Temple and Schur bounds for Fe₄ as a sulfide-bridged cubane

Sites 1, 2 are Fe³⁺ (s = 5/2); sites 3, 4 are Fe²⁺ (s = 2). H = Σ J Sᵢ·Sⱼ over 6 bonds (model values, cm⁻¹):
J = 250 on 1–3, 1–4
J = 220 on 2–3
J = 200 on 1–2, 2–4
J = 50 on 3–4
Bound E(S), the lowest energy of total spin S, and find the ground state's spin.

Bounds are rounded outwards (lower ones down, upper ones up), and the squared elements w and the terms of Schur's sum are rounded up. Errors and differences come from the printed numbers.

With S(…) summing spins, H is H₀ = 50 S₃·S₄ + 250 S₁·S(3,4) + 200 S(1,3,4)·S₂ plus V = 20 S₂·S₃. If S(3,4) and S(1,3,4) have spins a and b, H₀ has Kambe's levels ε = −100 a(a+1) + 25 b(b+1) + 100 S(S+1) − 2268.75. Also 20 S₂·S₃ ≥ −20×2×(5/2 + 1) = −140.

By Weyl, a sector's nth level is at least its nth ε − 140; ρ is this bound for n = 2. Its first Kambe state has ⟨H⟩ = η ≥ E, where each bond of V adds J × projection factors × the dot product of the groups it joins. V's squared elements w to other states follow from 6j symbols, and only nonzero ones are listed. Temple gives E ≥ η − Σw/(ρ − η) if η < ρ. The Schur complement gives E ≥ L if L < ρ and Σ w/(ε − 140 − L) ≤ η − L.

S = 0, 5 multiplets: (a, b) = (4, 5/2) at ε = −4050, (3, 5/2) at −3250, (2, 5/2) at −2650, (1, 5/2) at −2250, …
  η = −4050 + 20×(4/7)×(−35/4) = −4150, and ρ = −3390.
  To (3, 5/2) at −3250: w = 20²×20/7 < 1142.9
  Temple: E ≥ −4150 − 1142.9/760 ≥ −4151.51.
  Schur: L = −4151.51 works, as 1142.9/761.51 ≤ 1.5009 ≤ 1.51.

S = 1, 13 multiplets: (a, b) = (4, 3/2) at ε = −3975, (4, 5/2) at −3850, (4, 7/2) at −3675, (3, 3/2) at −3175, …
  η = −3975 + 20×(−21/4) = −4080, and ρ = −3990.
  To (4, 5/2) at −3850: w = 20²×7/6 < 466.7
  To (3, 3/2) at −3175: w = 20²×189/80 = 945
  To (3, 5/2) at −3050: w = 20²×1/30 < 13.34
  Temple: E ≥ −4080 − 1425.04/90 ≥ −4095.84.
  Schur: L = −4086.1 works, as 466.7/96.1 + 945/771.1 + 13.34/896.1 ≤ 4.857 + 1.226 + 0.015 = 6.098 ≤ 6.1.

Diagonalization certifies −4151.36141 ≤ E(0) ≤ −4151.36140. Errors from that upper end, relative to η − E ≈ −4150 + 4151.3614 = 1.3614, with Schur and Ritz keeping the lowest Kambe states exactly:
  Weyl: ≥ −4190 (2838%)
  Temple: ≥ −4151.51 (11%)
  1 state: ≥ −4151.51 (11%), ≤ −4150 (100%)
  2 states: ≥ −4151.36165 (0.018%), ≤ −4151.3583 (0.23%)
  3 states: ≥ −4151.36141 (<0.01%), ≤ −4151.36139 (<0.01%)
Second-order perturbation theory, −4150 − 1142.9/800 ≈ −4151.429, is too low by 5.0% of η − E.

For other spins Weyl gives E(2) ≥ −3715 from (4, 3/2), E(3) ≥ −3115 from (4, 3/2), E(4) ≥ −2315 from (4, 3/2), and no less for the rest. So S = 0 is lowest, by between −4086.1 + 4151.3614 = 65.2614 and −4080 + 4151.36141 = 71.36141 cm⁻¹.